Making a bootstrap see the offset charge of a Cooper-pair box with Josephson energy −8 cos φ − 0.25 cos 2φ + cos 4φ

An island has H = 4(n − g)² + V in units of e²/2C, with V = −8 cos φ − 0.25 cos 2φ + cos 4φ and offset charge g = 0.5. The phase has period 2π, and n = −i d/dφ counts Cooper pairs, with no cut-off. Bound the ground energy E₀.

Bounds, including those on ε and the shift, are rounded outwards (lower ones down, upper ones up). Gaps and percentages come from the printed numbers.

The charging energy is 4n² − 4n + 1. With u = exp(iφ), n − g has the same commutators as n, so squares alone can't prove more than the ground energy at g = 0. But charges are integers, which makes P = n(n − 1) nonnegative.

The bound that ignores the offset is min ε, where ε is the local energy of any exp F at g = 0. Take
  F = 1.29 cos φ − 0.11 cos 2φ − 0.01 cos 4φ
  ∂F = −1.29 sin φ + 0.22 sin 2φ + 0.04 sin 4φ
  ε = −3.4282 − 1.7048 cos φ + 1.283 cos 2φ − 0.9288 cos 3φ + 0.4568 cos 4φ − 0.2064 cos 5φ + 0.0352 cos 6φ + 0.0032 cos 8φ
A sum of squares proves ε ≥ −4.5, so E₀ ≥ −4.5. On the charge states −1, 0, 1, 2,
  H = [9, −4, −0.125, 0; −4, 1, −4, −0.125; −0.125, −4, 1, −4; 0, −0.125, −4, 9],
and the vector (0.31, 1, 1, 0.31) gives E₀ ≤ −4.281.

Level L imposes ⟨O†O⟩ ≥ 0 on products of up to L of V's exponentials, or up to L − 1 and one charge, and ⟨O†PO⟩ ≥ 0 on products of up to L − 1. The duals are checked exactly. The gap is the distance to the best upper bound, relative to the shift E₀(g) − E₀(0) ≈ 0.0204.

L | free moments | lower bound without P | with P | gap | seconds
1 | 12 | −4.475 | −4.475 | 7.0 | 0.02
2 | 35 | −4.35341 | −4.33329 | 0.034 | 0.09
3 | 59 | −4.35303120 | −4.33260118 | 2.0×10⁻⁵ | 0.4
4 | 83 | −4.353030208 | −4.332600763 | 4.9×10⁻⁸ | 1

A trial state with |n| ≤ 30 gives E₀ ≤ −4.332600762. At g = 0, the last bound without P and a similar trial state put E₀(0) in [−4.353030208, −4.353030205], so the shift lies in [0.020429442, 0.020429446]. At level 2 the heaviest term with P is about 1.1 O†PO, with O ≈ 1 − 0.4u − 0.4u⁻¹ + 0.1u² + 0.1u⁻², rounded to tenths and without any smaller terms.

kept at level 3 (selected cases) | lower bound | part of the full gain
no P | −4.35304 | 0%
only ⟨P⟩ ≥ 0 | −4.35304 | 0%
⟨O†PO⟩ with up to one exponential | −4.33329 | 96.7%
everything | −4.33261 | 100%

The last optimum without P has ⟨n⟩ = g and ⟨n(n − 1)⟩ = 0.17, so ⟨P⟩ ≥ 0 by itself doesn't exclude it.

As the offset varies:

g | E₀, from level 3 and a trial state
0.1 | [−4.3511074, −4.3510977]
0.2 | [−4.346032, −4.346020]
0.3 | [−4.3397142, −4.3397076]
0.4 | [−4.3345715, −4.3345702]